Order of two Bloch levels at M in a hexagonal lattice with plane group p31m

A particle in the infinite continuum has H = −∇² + V, with

V = −0.2 C₁ + 0.1 C₂
C₁ = cos x + cos y + cos(x − y)
C₂ = sin(2x − y) − sin(x − 2y) − sin(x + y)

The coordinates are the phases bᵢ·r of the cell's reciprocal basis, so ∇² = ∂x² + ∂x∂y + ∂y², with energies in units of ħ²b₁²/2m. Reciprocal vectors G = (h, j) have integer entries, and |G|² = h² + hj + j².

At Bloch vector k = (1/2, 0), sector A is even under (x, y) → (−x, −x + y). Sector B is odd under (−x, −x + y). Bound their lowest levels, E_A and E_B, and Δ = E_B − E_A.

Bounds are rounded outwards (lower ones down, upper ones up). Percentages, and bounds on Δ for this V, come from the printed numbers.

Term by term V ≥ −(0.2×3 + 0.1×3) = −0.9, and subdividing the cell proves V ≥ v = −0.601.

Sector A has symmetrized waves of kinetic energy 0.25, 0.75, 0.75, …, of which eleven are needed.

function | kinetic energy t | mean square
f₁ = cos(x/2) | 0.25 | 1/2
f₂ = cos(x/2 − y) | 0.75 | 1/2
f₃ = sin(x/2 − y) | 0.75 | 1/2
f₄ = cos(3x/2 − y) + cos(x/2 + y) | 1.75 | 1
f₅ = sin(3x/2 − y) − sin(x/2 + y) | 1.75 | 1
f₆ = cos(3x/2) | 2.25 | 1/2
f₇ = cos(3x/2 − 2y) + cos(x/2 − 2y) | 3.25 | 1
f₈ = sin(3x/2 − 2y) + sin(x/2 − 2y) | 3.25 | 1
f₉ = sin(5x/2 − y) − sin(3x/2 + y) | 4.75 | 1
f₁₀ = sin(5x/2 − 2y) − sin(x/2 + 2y) | 5.25 | 1
f₁₁ = sin(3x/2 − 3y) | 6.75 | 1/2

C₁f₁ = (1/2) f₁ + f₂ + (1/2) f₄ + (1/2) f₆
C₂f₁ = (1/2) f₅ − (1/2) f₈ + (1/2) f₉
Vf₁ = −0.1 f₁ − 0.2 f₂ − 0.1 f₄ + 0.05 f₅ − 0.1 f₆ − 0.05 f₈ + 0.05 f₉
C₁f₂ = f₁ + (1/2) f₄ + (1/2) f₇
C₂f₂ = −(1/2) f₃ + (1/2) f₁₀ − (1/2) f₁₁
Vf₂ = −0.2 f₁ − 0.05 f₃ − 0.1 f₄ − 0.1 f₇ + 0.05 f₁₀ − 0.05 f₁₁

So f₁ has energy θ = 0.25 − 0.1 = 0.15, and squared couplings (after normalization) w₂ = 0.2² = 0.04, w₄ = 0.1²×2 = 0.02, w₅ = 0.05²×2 = 0.005, w₆ = 0.1² = 0.01, w₈ = 0.05²×2 = 0.005 and w₉ = 0.05²×2 = 0.005. Orthogonal to f₁ and f₂, H ≥ t + v ≥ 0.75 − 0.601 = 0.149. So E = 0.045 is a lower bound if the Schur complement of H − E on f₁ and f₂ is nonnegative. Each other function lowers that by at most the product of its couplings over t + v − E, which leaves 1/2 × [[a, b], [b, c]], with
a = 0.105 − 0.025/1.104 − 0.01/1.604 − 0.005/2.604 − 0.005/4.104 ≥ 0.0729
c = 0.705 − 0.0025/0.104 − 0.02/1.104 − 0.02/2.604 − 0.005/4.604 − 0.0025/6.104 ≥ 0.6536
|b| = |−0.2 − 0.02/1.104| ≤ 0.2182
As a > 0 and ac ≥ b², E_A ≥ 0.045. From above, f₁ + u f₂ has energy (0.15 − 0.4 u + 0.75 u²)/(1 + u²), and u = 0.3 gives E_A ≤ 0.090.

Sector B starts at t = 0.25, 1.75, 1.75, …, of which eleven are needed.

function | t | mean square
g₁ = sin(x/2) | 0.25 | 1/2
g₂ = cos(3x/2 − y) − cos(x/2 + y) | 1.75 | 1
g₃ = sin(3x/2 − y) + sin(x/2 + y) | 1.75 | 1
g₄ = sin(3x/2) | 2.25 | 1/2
g₅ = cos(3x/2 − 2y) − cos(x/2 − 2y) | 3.25 | 1
g₆ = sin(3x/2 − 2y) − sin(x/2 − 2y) | 3.25 | 1
g₇ = cos(5x/2 − y) − cos(3x/2 + y) | 4.75 | 1
g₈ = sin(5x/2 − y) + sin(3x/2 + y) | 4.75 | 1
g₉ = sin(5x/2 − 2y) + sin(x/2 + 2y) | 5.25 | 1
g₁₀ = cos(5x/2 − 3y) − cos(x/2 − 3y) | 7.75 | 1
g₁₁ = cos(7x/2 − 2y) − cos(3x/2 + 2y) | 9.25 | 1

C₁g₁ = −(1/2) g₁ + (1/2) g₃ + (1/2) g₄
C₂g₁ = (1/2) g₂ + (1/2) g₅ − (1/2) g₇
Vg₁ = 0.1 g₁ + 0.05 g₂ − 0.1 g₃ − 0.1 g₄ + 0.05 g₅ − 0.05 g₇
C₁g₃ = g₁ + g₄ + (1/2) g₆ + (1/2) g₈ + (1/2) g₉
C₂g₃ = (1/2) g₂ + (1/2) g₅ + (1/2) g₁₀ − (1/2) g₁₁
Vg₃ = −0.2 g₁ + 0.05 g₂ − 0.2 g₄ + 0.05 g₅ − 0.1 g₆ − 0.1 g₈ − 0.1 g₉ + 0.05 g₁₀ − 0.05 g₁₁

Here θ = 0.25 + 0.1 = 0.35, and w₂ = 0.05²×2 = 0.005, w₃ = 0.1²×2 = 0.02, w₄ = 0.1² = 0.01, w₅ = 0.05²×2 = 0.005 and w₇ = 0.05²×2 = 0.005. Keeping g₁ and g₃, with E = 0.3153 below 1.75 − 0.601:
a = 0.0347 − 0.005/0.8337 − 0.01/1.3337 − 0.005/2.3337 − 0.005/3.8337 ≥ 0.01775
c = 2.8694 − 0.005/0.8337 − 0.04/1.3337 − 0.025/2.3337 − 0.02/3.8337 − 0.02/4.3337 − 0.005/6.8337 − 0.005/8.3337 ≥ 2.81153
|b| = |−0.2 − 0.005/0.8337 − 0.02/1.3337 − 0.005/2.3337| ≤ 0.22314
As a > 0 and ac ≥ b², E_B ≥ 0.3153. From above, g₁ + u g₃ has energy (0.35 − 0.4 u + 3.5 u²)/(1 + 2 u²), and u = 0.071 gives E_B ≤ 0.3359.

So far 0.2253 ≤ Δ ≤ 0.2909, which already puts A lower. Now let P project on a sector's n functions of least kinetic energy, listed above or not. Ritz's upper bound ignores the rest. Schur's lower bound keeps the couplings to them, but lowers V to −0.601 among them. Aronszajn's lowers W = V + 0.601 ≥ 0 to WP(PWP)⁻¹PW, and also bounds the second level, which Temple's inequality needs.

sector | n | Ritz (upper) | Schur | Aronszajn | Temple | (upper − best lower)/splitting | time
A | 1 | 0.15 | −0.07 | −0.03 | no bound | 69% | 4 ms
A | 3 | 0.090 | 0.047 | 0.052 | −0.008 | 14% | 3 ms
A | 8 | 0.0610 | 0.0595 | 0.0595 | 0.0512 | 0.57% | 4 ms
A | 19 | 0.0597165 | 0.0597127 | 0.0597128 | 0.0596609 | 0.0014% | 4 ms
B | 1 | 0.350 | 0.309 | 0.311 | 0.293 | 15% | 3 ms
B | 3 | 0.332 | 0.318 | 0.318 | 0.312 | 5.3% | 3 ms
B | 8 | 0.321921 | 0.321839 | 0.321841 | 0.321606 | 0.031% | 4 ms
B | 19 | 0.32184824 | 0.32184789 | 0.32184789 | 0.32184528 | 0.00013% | 4 ms

Hence 0.26213139 ≤ Δ ≤ 0.26213544, and A is lower. Among all the levels at this k (uncertified), E_A is band 1 and E_B is band 2.

First-order perturbation theory gives Δ = 0.2. Second order gives 0.15 − 0.04/0.5 − 0.025/1.5 − 0.01/2 − 0.005/3 − 0.005/4.5 ≈ 0.0456 for A, which is provably too low, by about 5.4% of |Δ|. For B it gives 0.35 − 0.025/1.5 − 0.01/2 − 0.005/3 − 0.005/4.5 ≈ 0.3256, which is provably too high, by about 1.4% of |Δ|.

With λV in place of V, the two unrounded second-order sums predict Δ ≈ 0.2 λ + 0.08 λ².

λ | predicted | certified Δ
−1 | −0.120 | [−0.124, −0.123]
0.25 | 0.0550 | [0.0548, 0.0549]
0.5 | 0.120 | [0.118, 0.119]
1 | 0.280 | [0.262, 0.263]
2 | 0.720 | [0.569, 0.570]
4 | 2.08 | [1.07, 1.08]